Weighted clusters for the spin-1/2 J–Q model on a modulated dice lattice, J = (0.3, 0.2, 1, 1), Q = 0.5

Spins 1/2 sit on an infinite dice lattice with a periodic pattern of couplings. Its 2D cell has twelve sites (A1 to A3, B, C1 to C6, D1, D2), and C2(−1,0) is C2 shifted by (−1,0) cells. Each cell's 24 bonds form four symmetry classes:
class 1, J₁ = 0.3: A1–C1, A1–C5, A2–C3, A2–C6, A3–C2(−1,0), A3–C4 (making three-site paths)
class 2, J₂ = 0.2: A1–D1, A1–D2(0,1), A2–D1, A2–D2(1,0), A3–D1, A3–D2 (making a connected net)
class 3, J₃ = 1: B–C1, B–C2, B–C3(0,1), B–C4(1,0), B–C5, B–C6(0,1) (making six-arm stars)
class 4, J₄ = 1: A1–C3(−1,1), A1–C4, A2–C1, A2–C2, A3–C5(0,−1), A3–C6 (making three-site paths)
H = Σ J Sᵢ·Sⱼ − Q Σ R counts each bond once, with Q = 0.5 and ħ = 1. Each cell has a term R on the rings A1–C1–A2–D1, A1–C3(−1,1)–A2(−1,1)–D2(0,1), A1–C4–A3–D1, A1–C5–A3(0,1)–D2(0,1), A2–C2–A3(1,0)–D2(1,0) and A2–C6–A3–D1. On a ring 1–2–3–4, R = Π₁₂Π₃₄ + Π₁₄Π₂₃, with the singlet projector Πᵢⱼ = 1/4 − Sᵢ·Sⱼ. Bound the ground-state energy per site, e.

Bounds are rounded outwards (lower ones down, upper ones up). Unless stated otherwise, gaps and percentages come from the printed numbers.

Let c₁, c₂, c₃, c₄ be the means of ⟨S·S⟩ over each class and r that of ⟨R⟩ over the rings. Then e = 0.15 c₁ + 0.1 c₂ + 0.5 c₃ + 0.5 c₄ − 0.25 r. One bond has S·S = −3/4, 1/4 at total spin 0, 1, with levels −0.225, 0.075 in class 1; −0.15, 0.05 in class 2; −0.75, 0.25 in classes 3 and 4. R lies between 0 and 3/2. Term by term, e ≥ −(1/2) × 0.225 − (1/2) × 0.15 − (3/2) × 0.75 = −1.3125.

Any state bounds e from above. These repeat a unit along the given cell vectors, perhaps with commuting or disjoint gates on top, so that interval arithmetic can evaluate them on the infinite lattice.
optimized unit | repeated by | e ≤
twelve unentangled spins | (1,0) (0,1) | −0.4375 + 10⁻⁶
two 12-site clusters | (1,0) (1,−2) | −0.5539
two 12-site clusters joined by six 4-site gates | (1,0) (1,−2) | −0.5768

For Anderson's cluster bound, spread one cell's total couplings, 1.8 for c₁, 1.2 for c₂, 6 for c₃, 6 for c₄ and −3 for r, over the matching terms in a cluster, to make an operator W. Averaged over its symmetry copies, ⟨W⟩ = 12e in the ground state, so e ≥ λ/12 for its lowest eigenvalue λ. The weights can be tuned, and other terms added with weights that cancel over equivalent places, since neither changes that average. These are five of 46 clusters tried with tuned weights, each the best trade-off of bound and simplicity in its size range, except V, picked as a weaker contrast:
I, C1 with its three neighbours and three further sites: C1, A2, A1, B, C2, D1, D2(1,0)
II, C1 with its three neighbours and five further sites: C1, A2, A1, B, C2, D1, C5, C6, D2(1,0)
III, C1 with its three neighbours and seven further sites: C1, A2, A1, B, C2, D1, C5, C6, D2(1,0), C4(1,0), C6(0,1)
IV, C1 with its three neighbours and nine further sites: C1, A2, A1, B, C2, D1, C5, C6, D2(1,0), C4, C4(1,0), C6(0,1), A3(1,0)
V, D1 with its three neighbours and nine further sites: D1, A1, A2, A3, C1, C4, C6, C2, C5(0,−1), C3(−1,1), B, B(−1,0), B(0,−1)

The table has certified lower bounds on e, with the number of free weights in brackets. The gap is from a row's best bound to the best trial state's energy, relative to 0.5456, that state's depth below the infinite-temperature energy −0.03125.
cluster | sites | bonds by class | equal weights | tuned weights | added pair terms | added four-site terms | gap | seconds
I | 7 | 1+3+2+2 | −0.8609 | −0.7428 (4) | −0.7358 (7) | −0.7352 (27) | 29% | 0.1
II | 9 | 3+3+3+2 | −0.7951 | −0.6683 (7) | −0.6633 (12) | −0.6608 (33) | 15% | 0.5
III | 11 | 3+3+5+2 | −0.7678 | −0.6427 (9) | −0.6357 (24) | not run | 11% | 0.7
IV | 13 | 5+4+5+3 | −0.7074 | −0.6325 (14) | −0.6260 (40) | not run | 9.0% | 8
V | 13 | 3+3+6+6 | −0.7285 | −0.7129 (2) | −0.7124 (3) | not run | 25% | 2
On IV, tuned weights close 57% of the gap from −0.7074 and added pair terms 5.0%. The 11 sites of III beat the 13 of V by 0.0767.

Number the sites of III from 1 to 11. Each row's terms share its weight evenly.
for | terms | equal weight | mean in a ground state of that W | tuned weight
c₁ | 1–3 | 0.6 | −0.323 | −1.57
c₁ | 2–8 | 0.6 | −0.101 | 3.35
c₁ | 3–7 | 0.6 | −0.103 | 0.02
c₂ | 2–6 | 0.4 | −0.301 | 0.51
c₂ | 2–9 | 0.4 | −0.092 | 2.89
c₂ | 3–6 | 0.4 | −0.632 | −2.2
c₃ | 1–4 | 1.2 | −0.156 | 1.53
c₃ | 4–5 | 1.2 | −0.369 | 1.35
c₃ | 4–7 | 1.2 | −0.366 | 1.04
c₃ | 4–10 | 1.2 | −0.363 | 1.04
c₃ | 4–11 | 1.2 | −0.363 | 1.04
c₄ | 1–2 | 3 | −0.585 | 2.05
c₄ | 2–5 | 3 | −0.244 | 3.95
r | 3–1–2–6 | −3 | 1.353 | −3
Equal weights let c₄ be −0.585 on 1–2 but −0.244 on the equivalent 2–5. Tuning gives these two terms the weights 2.1 and 4.0, and both means become −0.364 in a mixture of the tuned W's lowest states. For total Sᶻ = 1/2, 3/2, 5/2, 7/2, 9/2, W's lowest levels are −7.7119, −7.7119, −7.7119, −7.7096, −4.2917, and no other sector goes below the least of them. With these rounded weights, interval Cholesky factorization proves W ≥ −7.7119, so e ≥ −0.6427.

That optimum still tells apart operators that the lattice makes equivalent. Added terms equalize the sets (a), (b) and (c) in turn, each the best of up to four tried, using six of the 15 further free weights.
set | added terms | mean just before its turn | weight
(a) | S·S on 6–7 | 0.214 | −1.05
(a) | S·S on 8–9 | 0.249 | 1.17
(a) | S·S on 9–10 | 0.229 | −0.12
(b) | S·S on 1–10 | 0.213 | −0.82
(b) | S·S on 1–11 | 0.213 | −1.26
(b) | S·S on 5–7 | 0.225 | 1.21
(b) | S·S on 10–11 | 0.250 | 0.87
(c) | S·S on 3–5 | −0.195 | 0.07
(c) | S·S on 3–11 | −0.315 | −0.07
The 14 earlier weights are now −1.42, 3.19, 0.03, 0.56, 2.89, −2.25, 1.56, 1.23, 1.17, 1.04, 1, 2.38, 3.62, −3. With this rounding, W ≥ −7.6375, so e ≥ −0.6365, a gain of 0.0062. With unrounded weights, the three steps bring 52%, 44% and 4% of the gain. The table's −0.6357 comes from a separate certificate, with all 24 free weights tuned to seven decimals.

The best lower bound is the table's entry for IV with added pair terms, whose certificate isn't printed. So −0.6260 ≤ e ≤ −0.5768, which is 0.1393 to 0.1885 below the unentangled state's −0.4375. Diagonalizing 12 sites with periods (1,0) (0,1) gives an uncertified −0.6021.
uncertified mean | optimum of cluster IV | best trial state | difference × coefficient in e
c₁ | −0.3194 | −0.2308 | 0.0133
c₂ | −0.3075 | −0.2707 | 0.0037
c₃ | −0.3342 | −0.3141 | 0.0101
c₄ | −0.3704 | −0.3985 | −0.0141
r | 0.7799 | 0.6355 | 0.0361
The last column adds up to 0.0491, which differs from cluster IV's gap of 0.0492 owing to rounding.

Retuning cluster IV, without added terms, at other values of Q gives these bounds, beside some of its uncertified means:
Q | e ≥ | r
−0.1 | −0.4310 | 0.45
0.1 | −0.4861 | 0.64
0.3 | −0.5558 | 0.74
0.7 | −0.7129 | 0.81
0.9 | −0.7952 | 0.83
1.3 | −0.9630 | 0.85
Used as a trial state at another Q, the original ground state has energy e + (−0.5 r)(Q − 0.5), which can't be below that row's bound. Since e ≤ −0.5768, Q = 1.3 gives r ≤ (−0.9630 + 0.5768)/(−0.4) ≤ 0.966 and Q = −0.1 gives r ≥ (−0.4310 + 0.5768)/0.3 ≥ 0.486.